A particle in a polyomino of 13 squares

· A B C D E F
· G H I · · ·
J K · L M · ·

A to M are unit squares. Bound the lowest eigenvalue λ of the continuum −∇² in the lettered region, with ψ = 0 on its walls. Where is the coarse lower bound's slack?

Bounds are rounded outwards (lower ones down, upper ones up). Gaps come from the printed bounds.

Enlarging the region lowers λ, so the enclosing 7×3 box gives λ ≥ π²(1/49 + 1/9) ≥ 1.298. Rounding it into a disc of the same area 13 also lowers it (Faber–Krahn), so λ ≥ 2.4048²π/13 ≥ 1.397. Along a wall-to-wall chord of length ℓ, the kinetic energy is at least π²/ℓ² per unit probability. Summed over the axis-parallel chords through a point, 1/ℓ² is 1/36 + 1/9 = 5/36 in A and C; 1/9 + 1/9 = 2/9 in G and I; 1/36 + 1/4 = 5/18 in B; 1/9 + 1/4 = 13/36 in H, K and L; 1/36 + 1 = 37/36 in D, E and F; 1/4 + 1 = 5/4 in J and M. So λ ≥ 5π²/36 ≥ 1.370.

The inscribed 3×2 rectangle ABCGHI gives λ ≤ 13π²/36 ≤ 3.565. A better trial state mixes the normalized ground states of four rectangles, each extended by zero: u₁ on ABCGHI (3×2, level 3.565), u₂ on ABCDEF (6×1, level 10.15), u₃ on AGK (1×3, level 10.97) and u₄ on CIL (1×3, level 10.97). Where they overlap, (∫uᵢuⱼ, ∫∇uᵢ·∇uⱼ) is (0.360, 0.988) for u₁u₂; (0.290, 0.637) for u₁u₃ and u₁u₄; (0.0478, 0.0657) for u₂u₃; (0.178, 0.245) for u₂u₄. These are rounded to the safe side, and ψ = 50u₁ + 2u₂ + 3u₃ + 3u₄ has ∫ψ² ≥ 2770.7096 and ∫|∇ψ|² ≤ 9734.0884, so λ ≤ 3.514.

Hersch's method gives each shared edge its own number p, and adds p∫ψ² over that edge to the energy on one side and −p∫ψ² on the other, which changes nothing in total. Each square then separates into intervals with these Robin coefficients at their ends (∞ at walls), and λ is at least the lowest square's level. The table gives each interval's two coefficients and its ground state, with rounded constants and coordinates measured within the square, and adds up the exact levels, each rounded down.

square | x ends: ground state | y ends: ground state | level ≥
A | (∞, −0.7): sin(0.921x) | (−0.1, ∞): sin(1.50(1−y)) | 0.84 + 2.26 = 3.10
B | (0.7, 0.5): cos(1.04x − 0.59) | (−0.2, ∞): sin(1.43(1−y)) | 1.08 + 2.05 = 3.13
C | (−0.5, 2.6): sin(0.681(1−x) + 0.26) | (0.1, ∞): sin(1.63(1−y)) | 0.46 + 2.66 = 3.12
D | (−2.6, 2.6): exp(−2.6x) | (∞, ∞): sin(πy) | −6.76 + 9.86 = 3.10
E | (−2.6, 2.6): exp(−2.6x) | (∞, ∞): sin(πy) | −6.76 + 9.86 = 3.10
F | (−2.6, ∞): sinh(2.57(1−x)) | (∞, ∞): sin(πy) | −6.61 + 9.86 = 3.25
G | (∞, −0.2): sin(1.43x) | (1.7, 0.1): sin(1.09y + 0.57) | 2.05 + 1.19 = 3.24
H | (0.2, 0.1): cos(0.539x − 0.36) | (∞, 0.2): sin(1.69y) | 0.29 + 2.85 = 3.14
I | (−0.1, ∞): sin(1.50(1−x)) | (1.7, −0.1): sin(0.955y + 0.51) | 2.26 + 0.91 = 3.17
J | (∞, −2.6): sinh(2.57x) | (∞, ∞): sin(πy) | −6.61 + 9.86 = 3.25
K | (2.6, ∞): sin(2.40(1−x)) | (∞, −1.7): sinh(1.55y) | 5.74 − 2.42 = 3.32
L | (∞, 2.6): sin(2.40x) | (∞, −1.7): sinh(1.55y) | 5.74 − 2.42 = 3.32
M | (−2.6, ∞): sinh(2.57(1−x)) | (∞, ∞): sin(πy) | −6.61 + 9.86 = 3.25

Hence λ ≥ 3.10, set by A, D and E. Subdividing tightens this. Each row below uses the optimal p on its grid for the lower bound, and Rayleigh–Ritz with piecewise biquadratic functions for the upper one. Graded parts grow as 1:3:5:… from both ends.

parts per side | numbers p | functions | lower | upper | gap/upper | time
1 | 14 | 29 | 3.15 | 3.40 | 7.4% | 8 ms
2 equal | 80 | 161 | 3.24 | 3.36 | 3.6% | 20 ms
4 equal | 368 | 737 | 3.294 | 3.344 | 1.5% | 50 ms
8 equal | 1568 | 3137 | 3.318 | 3.340 | 0.66% | 0.2 s
8 graded | 1568 | 3137 | 3.327 | 3.338 | 0.33% | 0.2 s
16 graded | 6464 | 12929 | 3.3344 | 3.3375 | 0.093% | 0.9 s

The certificate's 3.10 closes 88% of the gap between Faber–Krahn's 1.397 and the upper bound 3.3375.

With undivided squares, the best p makes all 13 levels equal, and their Lagrange multipliers act as probabilities. On the best trial state the 13 inequalities have a total slack of 3.3375 − 3.15 ≈ 0.19. The shares, uncertified, are:

square | multiplier | trial probability | slack
H | 28.7% | 29.1% | 7.1%
B | 24.7% | 27.2% | 1.3%
I | 14.0% | 12.4% | 30.6%
C | 11.0% | 11.4% | 13.8%
G | 11.4% | 10.6% | 29.8%
A | 7.2% | 8.4% | 0.2%
L | 1.2% | 0.4% | 7.7%
K | 1.1% | 0.3% | 6.9%
D | 0.4% | 0.2% | 2.0%
the other four together | 0.3% | <0.1% | 0.6%